Error bounds on the valence population of N in nitric oxide

Nitric oxide, NO, has a bond of 1.14 Å, with z pointing from N to O. Ĥ is the Coulomb Hamiltonian of 11 electrons (4 more are frozen) in 8 orbitals: 3σ² 4σ² 1π⁴ 5σ² 2π¹ of Hartree–Fock (ROHF) in cc-pVTZ, and the 2 virtual combinations closest to the STO-3G space. Its rounded integrals define a finite-basis problem, not the continuum one. Energies are in mEh, with totals counted from E(ROHF) = −129.291 Eh. The spin-averaged Fock levels are 3σ −1604 (61% on O), 4σ −923 (62% on O), 1π −698/−655, 5σ −680 (68% on N), 2π −115/177 and 6σ 867 (55% on N). Percentages are uncertified weights of orbitals on atoms and, below, of vectors in excitations i → a of the ROHF determinant (only the largest are listed).

ψ is the lowest of 252 ²B₁ states (in C₂v), and A is the valence population of N, the number of electrons in its atomic orbitals. Operators are projected on these states. Atomic orbitals are the valence STO-3G functions, projected on the active orbitals and Löwdin-orthogonalized. Enclose ⟨A⟩ in ψ from the means E, a and standard deviations σ, Δ of Ĥ, A in trial states φ: Ritz vectors in the Hartree–Fock determinant's Krylov spaces. A sharp floor under the second level may be used. Bounds are rounded outwards. Widths are taken from the printed bounds; other table entries, intermediate steps and diagnostics use unrounded values.

As an exception, ratios quoted in the text come from the printed numbers. Bounds on sin θ are rounded up, and the worst-case cos θ down.

The one-electron matrix of A has the rounded eigenvalues 0 (×4), 1 (×4). Filling the unrounded ones from either end with 6 up spins and 5 down spins gives A₋ = 3 ≤ A ≤ A₊ = 8. Shell by shell, ROHF gives 2×0.3957 (3σ) + 2×0.3782 (4σ) + 4×0.3202 (1π) + 2×0.6725 (5σ) + 0.7168 (2π) ≈ 4.890. The determinant's Δ² = 2×0.479² (1π → 2π) + 2×0.427² (3σ → 6σ) + 0.451² (1π → 2π) + 2×0.231² (5σ → 6σ) + 2×0.109² (4σ → 6σ) ≈ 1.08², and its σ² = 479² is 26% 1π² → 2π², 24% 1π 5σ → 2π 6σ and 20% 3σ 1π → 2π 6σ. The second ²B₁ level (95% 1π → 2π), rounded down, is β = 209. A verified Cholesky factorization of Ĥ − β plus a rank-one term proves that only ψ lies below it (this step needs the whole matrix, and is not timed below).

Write ψ = φ cos θ + χ sin θ, with χ ⊥ φ. Any admixture of levels above β adds to the spread of φ's energy, so (Temple, Eckart) tan θ ≤ σ/(β − E), which for Krylov 2 is 197.4/(209 + 89.4): at worst, sin θ = 0.552 and cos θ = 0.8338. If B ⪰ 0 has mean b in φ, Cauchy–Schwarz gives ⟨B⟩ ≥ ⟨ψ|B|φ⟩²/b ≥ (b cos θ − Δ sin θ)²/b for a positive bracket (Weinhold). Here a = 4.904 and Δ = 0.8769. For B = A − 3 the bracket is 1.904×0.8338 − 0.8769×0.552 = 1.104, so ⟨A⟩ ≥ 3 + 1.104²/1.904 ≈ 3.64. For B = 8 − A the bracket is 3.096×0.8338 − 0.8769×0.552 = 2.097, so ⟨A⟩ ≤ 8 − 2.097²/3.096 ≈ 6.58.

The same steps for each trial state, with the milliseconds taken to find it, give:
φ | dimension | ms | E | σ | a | Δ | sin θ ≤ | lower | upper
ROHF | 1 | <0.1 | 0.0 | 479 | 4.890 | 1.08 | 0.917 | A₋ | 7.98
Krylov 2 | 2 | 0.1 | −89.4 | 197 | 4.904 | 0.877 | 0.552 | 3.64 | 6.58
Krylov 4 | 4 | 0.2 | −107.0 | 61.7 | 4.931 | 0.845 | 0.192 | 4.55 | 5.36
Krylov 6 | 6 | 0.4 | −108.8 | 21.3 | 4.947 | 0.844 | 0.0669 | 4.82 | 5.08
Krylov 8 | 8 | 0.5 | −109.0 | 10.1 | 4.957 | 0.843 | 0.0319 | 4.90 | 5.02
Krylov 12 | 12 | 0.6 | −109.1 | 1.73 | 4.961 | 0.844 | 0.00545 | 4.952 | 4.971
Krylov 16 | 16 | 0.7 | −109.1 | 0.151 | 4.9607 | 0.844 | 0.000476 | 4.9598 | 4.9615

The ROHF value, 4.89016, is first excluded by Krylov 8, and Krylov 16 proves that correlation in this space raises ⟨A⟩ by 0.0696 to 0.0714. The net charge on N, 5 − ⟨A⟩, lies in [0.0385, 0.0402]. The width at Krylov 16 is 2.4% of 0.0704, the distance from ROHF's 4.8902 to the uncertified true 4.9606.

Diagonalization (uncertified) gives E₀ = −109.10 and ⟨A⟩ = 4.96064, and locates the slack. For some of the trial states, the table compares the bound on sin θ that an exact E₀ would allow with the true value, and then shows what the error χ is made of and how much it changes ⟨A⟩:
φ | E − E₀ | Eckart's √((E − E₀)/(β − E₀)) | true sin θ | χ | unsigned cosine of χ and (A − a)φ | linear term, sin 2θ ⟨χ, Aφ⟩ | ⟨A⟩ − a
Krylov 2 | 20 | 0.25 | 0.13 | 61% doubles | 0.27 | 0.060 | 0.057
Krylov 4 | 2.1 | 0.082 | 0.050 | 65% singles | 0.35 | 0.029 | 0.029
Krylov 6 | 0.34 | 0.033 | 0.023 | 87% singles | 0.33 | 0.013 | 0.013
Krylov 8 | 0.065 | 0.015 | 0.010 | 79% singles | 0.19 | 0.0032 | 0.0032
Krylov 12 | 0.0020 | 0.0025 | 0.0018 | 83% singles | 0.24 | −0.00075 | −0.00074

At Krylov 4, the bound on sin θ is 3.8 times the truth: it allows for an error only 318 above E₀, while the root-mean-square excitation is 1220.

With Krylov 16's sin θ ≤ 0.000476, other observables are bounded too:
observable | range | ROHF | a | Δ | lower | upper
occupation of 2π, the number of electrons in that shell | [0, 4] | 1 | 1.09915 | 0.416 | 1.09875 | 1.09956
spin population of N, n↑ − n↓ on that atom for the largest S_z | [−2, 3] | 0.7168 | 0.7085 | 0.781 | 0.7077 | 0.7093

Varying N–O, with new orbitals, Krylov 16 gives:
N–O | β − E | σ | sin θ ≤ | range | a | Δ | lower | upper
1.00 Å | 440 | 0.0704 | 0.000160 | [3, 8] | 5.00131 | 0.901 | 5.00102 | 5.00160
1.14 Å | 318 | 0.151 | 0.000476 | [3, 8] | 4.9607 | 0.844 | 4.9598 | 4.9615
1.30 Å | 221 | 0.498 | 0.00226 | [3, 8] | 4.9166 | 0.776 | 4.9130 | 4.9201
1.50 Å | 143 | 1.58 | 0.0111 | [3, 8] | 4.884 | 0.689 | 4.868 | 4.900
1.80 Å | 83 | 16.0 | 0.191 | [3, 8] | 4.90 | 0.533 | 4.63 | 5.21

So ⟨A⟩ falls at each step up to 1.50 Å.